Choosing moments to bound the energy of a C₁₀H₁₀ dianion with one triangle in the Pariser–Parr–Pople model

The neutral parent is C₁₀H₁₀, with the SMILES [CH2]C=CC([CH2])=CC=C1C=C1. Its 10 carbons, numbered in that order, have one π orbital each, and the 10 bonds are 1–2–3–4–5, 6–7–8–9–10, 4–6 and 8–10. The Hamiltonian is H = −t Σ hᵢⱼ + U Σ nᵢ↑nᵢ↓ + Σ Vᵢⱼ(nᵢ − 1)(nⱼ − 1), where hᵢⱼ = Σσ (c†ᵢσ cⱼσ + h.c.) hops along a bond. Here t = 2.4 eV and U = 11.13 eV. The geometry is idealized as flat, with bonds of 1.4 Å, regular rings, radial bonds from the rings and 120° angles in the chains; 1–2–3–4, 2–3–4–6, 3–4–6–7, 4–6–7–8 and 6–7–8–10 are trans. The last sum has each pair of atoms once. At r Å apart, Vᵢⱼ is the Mataga–Nishimoto form U/(1 + Ur/14.4) rounded to 0.01 eV, which at the shortest distances gives 5.35 eV at 1.40 Å, 3.87 eV at 2.425 Å and 3.60 eV at 2.705 Å.

E₀ is the lowest energy of this finite lattice model with 12 π electrons. Which of nine families of constraints raise a lower bound on it most?

Bounds are rounded outwards (lower ones down, upper ones up), and in the table of candidates, shares between 1.5% and 2% are rounded down. Unless stated otherwise, gaps and percentages come from the printed numbers.

The Hückel levels are −5.396, −4.610, −3.050, −1.749, 0, 0.974, 2.400, 2.759, 3.814 and 4.858 eV, so 12 free electrons close a shell below a gap of 1.426 eV, at a total of −27.66 eV. With the interaction, the best determinant found, with Sᶻ = 1, gives E₀ ≤ 5.866 eV, and a Lanczos vector of spin 1 over 44,100 determinants gives E₀ ≤ 4.504 eV. Their difference, 1.362 eV, serves as the correlation energy.

A ground state makes the matrix ⟨A†B⟩ positive semidefinite for A, B in any list of operators, and has ⟨A†(Σnᵢ − 12)⟩ = 0, so the least ⟨H⟩ under these conditions is a lower bound. The first list has 1, cᵢσ, nᵢ, nᵢ↑nᵢ↓, cᵢ↑cᵢ↓, the spins Sᵢ and their adjoints. Averaging over spin rotations leaves 335 unknown moments, and the bound is −2.935 eV. No state has the optimal moments found. They make atom 2 empty, single and double with probabilities p₀ = 0.000, p₁ = 0.916 and p₂ = 0.084, for which Cauchy–Schwarz limits √(⟨h₁₂⟩² + ⟨h₂₃⟩²) to √(8p₁)(√p₀ + √p₂) = 0.78, yet they have √(1.291² + 1.404²) = 1.91.

At atom 4 the equations of motion are
  [c₄↑, H] = −2.4c₃↑ − 2.4c₅↑ − 2.4c₆↑ + 11.13n₄↓c₄↑ + φc₄↑,
  [n₄↓c₄↑, H] = 11.13n₄↓c₄↑ + φn₄↓c₄↑ − 2.4(n₄↓c₃↑ − S⁻₄c₃↓ + c†₃↓c₄↑c₄↓) − 2.4(n₄↓c₅↑ − S⁻₄c₅↓ + c†₅↓c₄↑c₄↓) − 2.4(n₄↓c₆↑ − S⁻₄c₆↓ + c†₆↓c₄↑c₄↓),
where φ = 5.35(n₃ − 1) + 5.35(n₅ − 1) + 5.35(n₆ − 1) + 3.87(n₂ − 1) + … is the potential of the other atoms.
They suggest some of these nine candidates, each taken together with adjoints, spin-rotated images and i ↔ j:
- Hubbard operators: nᵢ↓cᵢ↑ on the 10 atoms
- bond hops: c†ᵢσ cⱼσ′ on the 10 bonds
- spin-dressed electrons: Sᶻᵢcⱼ↑ + S⁻ᵢcⱼ↓ on the 10 bonds
- charge-dressed electrons: nᵢcⱼ↑ on the 10 bonds
- pair-dressed holes: c†ⱼ↓cᵢ↑cᵢ↓ on the 10 bonds
- exchange operators: Sᵢ·Sⱼ on the 10 bonds
- distant charge dressings: nᵢcₖ↑ on the 9 pairs i, k two bonds apart
- three-site density matrices: ρ ⪰ 0 on the 10 connected triples
- stationarity conditions: ⟨[H, A†B]⟩ = 0, true of any eigenstate, for A and B of the form cᵢ↑ or nᵢ↓cᵢ↑

Each round tries every candidate left. The table gives the share of the remaining gap that it closes, and the best is kept. A row ends when its family is kept. We stop after six rounds. Figures for sets whose bounds aren't printed use unrounded values.

candidate | round 1 | round 2 | round 3 | round 4 | round 5 | round 6
Hubbard operators | 54% | 18% | 20% | 24%
bond hops | 73%
spin-dressed electrons | 0% | 15% | 30%
charge-dressed electrons | 20% | 5% | 0% | 7% | 19%
pair-dressed holes | 34% | 10% | 3% | 20% | 15% | 17%
exchange operators | 0% | 3% | 8% | 10% | 11% | 7%
distant charge dressings | 1.8% | 1% | 0% | 4% | 9% | 14%
three-site density matrices | 68% | 47%
stationarity conditions | 0% | 1% | 0.3% | 0.1% | 0.1% | 0.1%

round | added | moments | largest block | seconds for the kept set | E₀ ≥ | gap/correlation energy
1 | bond hops | 757 | 40 | 0.9 | 2.527 | 145%
2 | three-site density matrices | 1381 | 40 | 4.1 | 3.458 | 77%
3 | spin-dressed electrons | 1631 | 40 | 4.9 | 3.769 | 54%
4 | Hubbard operators | 1827 | 40 | 6.4 | 3.945 | 41%
5 | charge-dressed electrons | 2459 | 60 | 14 | 4.050 | 33%
6 | pair-dressed holes | 3355 | 80 | 29 | 4.128 | 28%

The spin-dressed electrons work together with the bond hops: they raise the bound by under 0.001 eV in round 1, but by 0.295 eV in round 2. Once the bond hops are in, the gain from three-site density matrices falls from 5.055 eV to 0.931 eV. Leaving one family out of the final set multiplies its gap by 1.87 (bond hops), 1.48 (three-site density matrices), 1.68 (spin-dressed electrons), 1.36 (Hubbard operators), 1.26 (charge-dressed electrons) and 1.21 (pair-dressed holes).

Here are some uncertified moments of the optima found, beside the trial state's. Some spin correlations are left out.

moment | round 1 | round 2 | round 6 | trial state
⟨n₁⟩ | 1.355 | 1.376 | 1.388 | 1.385
⟨n₂⟩ | 1.129 | 1.109 | 1.107 | 1.098
⟨n₃⟩ | 1.229 | 1.247 | 1.284 | 1.309
⟨n₄⟩ | 1.072 | 1.052 | 1.058 | 1.033
⟨n₅⟩ | 1.288 | 1.279 | 1.225 | 1.221
⟨n₆⟩ | 1.183 | 1.150 | 1.133 | 1.123
⟨n₇⟩ | 1.195 | 1.173 | 1.173 | 1.181
⟨n₁↑n₁↓⟩ | 0.375 | 0.404 | 0.416 | 0.413
⟨n₂↑n₂↓⟩ | 0.236 | 0.249 | 0.249 | 0.247
⟨n₃↑n₃↓⟩ | 0.280 | 0.312 | 0.350 | 0.375
⟨n₄↑n₄↓⟩ | 0.198 | 0.209 | 0.218 | 0.206
⟨n₅↑n₅↓⟩ | 0.311 | 0.314 | 0.263 | 0.267
⟨n₆↑n₆↓⟩ | 0.239 | 0.220 | 0.216 | 0.213
⟨n₇↑n₇↓⟩ | 0.258 | 0.262 | 0.271 | 0.286
⟨h₁₂⟩ | 1.317 | 1.306 | 1.322 | 1.352
⟨h₂₃⟩ | 1.178 | 1.237 | 1.215 | 1.209
⟨h₃₄⟩ | 0.961 | 0.964 | 0.924 | 0.913
⟨h₄₅⟩ | 1.285 | 1.289 | 1.251 | 1.318
⟨h₄₆⟩ | 1.018 | 1.011 | 0.927 | 0.837
⟨h₆₇⟩ | 1.099 | 1.144 | 1.119 | 1.145
⟨h₇₈⟩ | 1.214 | 1.234 | 1.209 | 1.190
⟨S₁·S₂⟩ | – | −0.239 | −0.245 | −0.255
⟨S₂·S₃⟩ | – | −0.225 | −0.204 | −0.191
⟨S₃·S₄⟩ | – | −0.165 | −0.124 | −0.111
⟨S₄·S₅⟩ | – | −0.271 | −0.261 | −0.295
⟨S₄·S₆⟩ | – | −0.206 | −0.159 | −0.126
⟨S₆·S₇⟩ | – | −0.265 | −0.225 | −0.221

With the multipliers checked in interval arithmetic, the families kept give 4.128 ≤ E₀ ≤ 4.504 eV. For the plain Hubbard model on the same graph, in units of t, here is the bracket with the first list and Hubbard operators, and the share of it that one more family closes.

model | Hubbard, U = 1t | Hubbard, U = 2t | Hubbard, U = 4t
E₀ ≤ | −7.941 | −4.713 | 0.793
E₀ ≥ | −8.147 | −5.325 | −0.505
bond hops | 46% | 30% | 30%
spin-dressed electrons | 78% | 67% | 65%
charge-dressed electrons | 44% | 30% | 36%
pair-dressed holes | 22% | 10% | 9%
exchange operators | 0% | 0% | 0%
distant charge dressings | 10% | 6% | 5%
three-site density matrices | 73% | 71% | 67%
stationarity conditions | 2% | 2% | 3%